Grand potential of free fermions on a two-dimensional net with coordination 7 at T = 1

The infinite net has sites A and B in each cell (r₁,r₂). The bonds are A–A(0,1), A–B, A–B(1,0), A–B(0,−1), A–B(0,1), A–B(1,−1), B–B(0,1) and their translates, where a bare letter means cell 0. Spinless fermions hop with the one-particle matrix h, whose elements are −1 on every bond, with site energies 2 measured from the chemical potential. With Boltzmann's constant 1, bound W = 1 − T ln 2 − Ω, where Ω is the grand potential per site.

Bounds are rounded outwards (lower ones down, upper ones up), and the gaps between them come from the printed numbers.

Over h's eigenvalues ε, Ω = ⟨ε⟩/2 − T⟨ln 2cosh(ε/2T)⟩. So W is the mean of g(x) = ln cosh((1/2)√x) over the spectrum of x = h². As a sum of T ln(1 + x/ν²) over Matsubara frequencies ν, g has derivatives of alternating sign. The largest absolute row sum of h is 9, so x ≤ 81.

Summing the squares in a row of hᵏ gives the diagonal of h²ᵏ.
h²: 2² + 7×1² = 11; h⁴: 11² + 14×2² + 6×1² = 183; h⁶: 32² + 2×21² + 2×19² + 2×15² + 9² + 4×5² + 7×4² + 14×3² + 2×2² + 4×1² = 3509; h⁸: 183² + 2×60² + 2×52² + 2×49² + 4×46² + 2×44² + 2×40² + 4×26² + 2×22² + 16² + 2×12² + 2×10² + 19×8² + 2×6² + 14×4² + 4×2² + 4×1² = 72383.

For k = 0, 1, …, the moments mₖ = ⟨xᵏ⟩ begin 1, 11, 183, 3509, 72383, 1561301, 34715541, 789165087. The means of (81 − x)xᵏ begin 70, 708, 11314, 211846, 4301722, 91749840.

A Gauss, Radau or Lobatto rule replaces the spectrum by a few weighted nodes with the same moments up to order K, fixing none, one or both ends of x's range as nodes. The others are the roots of a polynomial that is orthogonal under the weight which vanishes at those ends. The rule integrates a Hermite interpolant of g, whose remainder has one sign, so rules with a node at 0 give lower bounds and the others upper bounds.
K = 1: Lobatto gives (70/81) g(0) + (11/81) g(81), so W ≥ 0.516.
   Gauss gives g(11), so W ≤ 1.001.
K = 2: Radau gives (62/183) g(0) + (121/183) g(183/11), so W ≥ 0.901.
   Radau gives 0.9875 g(354/35) + (31/2481) g(81) ≈ 0.926 + 0.048, so W ≤ 0.974.
K = 3: Lobatto gives 0.3172 g(0) + 0.6814 g(5657/354) + 0.001370 g(81) ≈ 0 + 0.902 + 0.005, so W ≥ 0.907.
   Gauss, from the roots of 31x² − 748x + 2555, gives 0.56699 g(4.1189) + 0.43301 g(20.010) ≈ 0.2523 + 0.6733, so W ≤ 0.926.
K = 4: Radau, from the roots of 2555x² − 77033x + 466504, gives 0.1859 g(0) + 0.50231 g(8.3914) + 0.311829 g(21.7585) ≈ 0 + 0.40636 + 0.51406, so W ≥ 0.9204.
   Radau, from the roots of 72679x² − 1704727x + 5495093, gives 0.54673 g(3.8580) + 0.4531 g(19.60) + 0.0001259 g(81) ≈ 0.22974 + 0.69430 + 0.00048, so W ≤ 0.9246.
K = 5: Lobatto, from the roots of x² − 29.517x + 172.47, gives 0.1782 g(0) + 0.4948 g(8.025) + 0.32701 g(21.492) + 1.299×10⁻⁵ g(81) ≈ 0 + 0.3862 + 0.5345 + 5×10⁻⁵, so W ≥ 0.9207.
   Gauss, from the roots of 43353x³ − 1611671x² + 15264872x − 25103476, gives 0.36141 g(2.0729) + 0.408619 g(12.1935) + 0.22997 g(22.909) ≈ 0.0865 + 0.4425 + 0.3929, so W ≤ 0.9219.

Gaps are relative to the last row's midpoint, W ≈ 0.922, and K = 9 is skipped.
K | W ≥ | W ≤ | gap/W
6 | 0.92147 | 0.92177 | 0.033%
7 | 0.921493 | 0.921573 | 0.0087%
8 | 0.921547 | 0.921569 | 0.0024%
10 | 0.9215528 | 0.9215547 | 0.00021%
11 | 0.92155295 | 0.92155346 | 5.5×10⁻⁵%
These rules and 20 exact moments took 0.07 s. The high-temperature series begins 11/8 − 61/64 + 3509/2880 − 1230511/645120 ≈ −0.2671, with growing terms from the second on. At K = 8, knowing only x ≤ 162 gives W ≤ 0.921571, and having no ceiling W ≤ 0.921573, which multiply the gap by 1.1 and 1.2.

The derivatives of ½√x tanh(√x/2T) and of √x alternate too. At K = 11, the first gives the energy −0.3712050 ≤ ⟨H − μN⟩ ≤ −0.3711989 per site, hence for the entropy s = (⟨H − μN⟩ − Ω)/T, 0.2434951 ≤ s ≤ 0.2435018. The second gives −0.513 ≤ Ω ≤ −0.499 at T = 0.